Moment hierarchy for the mixed-spin (2, 1/2) Heisenberg model on the three-dimensional Lieb lattice

Spins 2 (A sites) and 1/2 (B sites) sit on the infinite three-dimensional Lieb lattice (a simple cubic lattice with an extra site on every bond). Its 3D cell has four sites (A, B1 to B3), and B1(0,1,0) is B1 shifted by (0,1,0) cells. Each cell's six bonds are equivalent, with J = 1: A–B1, A–B1(0,1,0), A–B2, A–B2(0,0,1), A–B3, A–B3(−1,0,0).
H = Σ J Sᵢ·Sⱼ counts each bond once, with ħ = 1. Bound the ground-state energy per site, e.

Bounds and proved ranges are rounded outwards (lower ends down, upper ends up). Gaps and percentages come from the printed numbers.

Let c be the mean of ⟨S·S⟩ over the bonds. Then e = 1.5 c. Squares give a first bound. Their four-spin terms cancel by S×S = iS, and an unbonded pair is given its extreme S·S.
Let S be B1's spin, and L the sum over A, A(0,−1,0). For U = −5S − 0.5 L + iS×L and V = 2.5 + S·L,
  0 ≤ U†·U + V² = 25 + 18S·L + L².
On average S·L = 2c and L² ≤ 20, so 36c ≥ −45.
Multiplying by 1/24 gives e ≥ −1.8750.

Any state bounds e from above. These repeat a unit along the given cell vectors, perhaps with commuting or disjoint gates on top, so that interval arithmetic can evaluate them on the infinite lattice.
optimized unit | repeated by | e ≤
four unentangled spins | (1,0,0) (0,1,0) (0,0,1) | −1.5 + 10⁻⁶
four spins with 6 commuting gates exp(−iθSᶻSᶻ), one a bond, in local axes | (1,0,0) (0,1,0) (0,0,1) | −1.7288
one 12-site cluster | (1,1,−1) (1,0,1) (0,1,1) | −1.6599
one 12-site cluster joined by three 3-site gates | (1,0,0) (0,2,−1) (0,1,1) | −1.7523

The matrix ⟨P†Q⟩ over any list of operators is positive semidefinite in every state. A ground state averaged over symmetries keeps its energy, so entries can be equated under translations and 48 point operations, and many vanish or coincide by spin symmetries and time reversal. Optimizing over the remaining entries, or moments, is a semidefinite program, whose dual certificate is verified in interval arithmetic. Lists are centred on A and B1, with 1 included, and reach is the sum of an operator's sites' distances from the centre, in bonds. For example, with A, B1, B2 as sites 0 to 2, the matrix's real part, summed over components, includes
P \ Q | S₀ | S₁ | S₂ | iS₀×S₁ | iS₀×S₂
S₀ | 6 | c | c | −c | −c
S₁ | c | 3/4 | ⟨S₁·S₂⟩ | c | 0
S₂ | c | ⟨S₁·S₂⟩ | 3/4 | 0 | c
iS₀×S₁ | −c | c | 0 | 3 − (1/2)c | 6⟨S₁·S₂⟩ − Re⟨(S₀·S₁)(S₀·S₂)⟩
iS₀×S₂ | −c | 0 | c | 6⟨S₁·S₂⟩ − Re⟨(S₀·S₁)(S₀·S₂)⟩ | 3 − (1/2)c

rung | operators added (how many at each centre) | moments | e ≥ | relative gap to −1.7523 | seconds
1 | Sᵢ to reach 1 (7+3) | 4 | −3.1820 | 82% | <0.1
2 | Sᵢ to reach 5 (139+95) | 89 | −3.1820 | 82% | 0.2
3 | Sᵢ·Sⱼ on bonds to reach 9 (150+114) | 205 | −2.0342 | 16% | 0.6
4 | Sᵢ×Sⱼ on bonds to reach 5 (42+22) | 263 | −1.8298 | 4.4% | 1
5 | rank-2 SᵢSⱼ on bonds to reach 9 (150+114) | 433 | −1.8298 | 4.4% | 2
6 | products of spins two steps apart to reach 2 (63+33) | 780 | −1.8076 | 3.2% | 3
7 | three-spin products to reach 5 (84+124) | 1359 | −1.7970 | 2.6% | 7
8 | Sᵢ to reach 6 (177+201); Sᵢ·Sⱼ on bonds to reach 11 (228+228); Sᵢ×Sⱼ on bonds to reach 9 (150+114); rank-2 SᵢSⱼ on bonds to reach 11 (228+228); products of spins two steps apart to reach 4 (153+123) | 2407 | −1.7927 | 2.3% | 30
Rank 2 is the symmetric traceless part of the tensor product, and pairs two steps apart get all three products. Three-spin products live on connected triples, as Sᵢ(Sⱼ·Sₖ) and Sᵢ·(Sⱼ×Sₖ). The levels of a two-arm star require 2c ≥ −2.5, but rungs 1, 2 and 3 have −4.243, −4.243 and −2.712. Rung 4 has −2.440.

Starting from rung 7's −1.7970, each group of operators is either dropped or extended by one shell, and the extensions' gains were used to choose rung 8:
operators | e ≥ if dropped | next reach (how many) | moments | e ≥ if extended
Sᵢ | −1.8156 | 6 (177+201) | 1602 | −1.7959
Sᵢ·Sⱼ on bonds | −1.7979 | 11 (228+228) | 1495 | −1.7970
Sᵢ×Sⱼ on bonds | −1.8168 | 7 (72+72) | 1359 | −1.7954
rank-2 SᵢSⱼ on bonds | −1.7970 | 11 (228+228) | 1761 | −1.7970
products of spins two steps apart | −1.8024 | 4 (153+123) | 1715 | −1.7954
three-spin products | −1.8076 | 6 (204+164) | 1963 | −1.7950
Dropping Sᵢ×Sⱼ on bonds costs most, 0.0198 or 44% of that rung's gap. Of the extensions that were run, that of three-spin products gains most, 0.002 or 4.5% of that rung's gap. Adding Sᵢ·Sⱼ on bonds gained 1.1478 at first, but only 0.0009 of that is lost by dropping them now.

Rung 8 raises the −1.8750 worked out above to −1.7927, with a separate certificate that isn't printed. So −1.7927 ≤ e ≤ −1.7523, which is 0.2523 to 0.2927 below the unentangled state's −1.5. Quantum Monte Carlo on 864 sites at temperature 1/20 gives an uncertified −1.7742 ± 0.0003, 46% of the way from the lower bound to the upper. Minimizing and maximizing a mean under rung 7 and e ≤ −1.7523 bounds it too.
symmetry-averaged mean | rung 8, uncertified | proved range
S·S on A–A(1,0,0) (2 steps) | 3.373 | 2.685 to 3.816
S·S on A–B1(1,0,0) (3 steps) | −0.791 | −0.968 to −0.522
S·S on A–B1(0,−1,0) (3 steps) | −0.789 | −1.042 to −0.414
S·S on A–A(1,1,0) (4 steps) | 3.282 | 1.801 to 3.943
S·S on A–A(2,0,0) (4 steps) | 3.266 | ≥ 1.000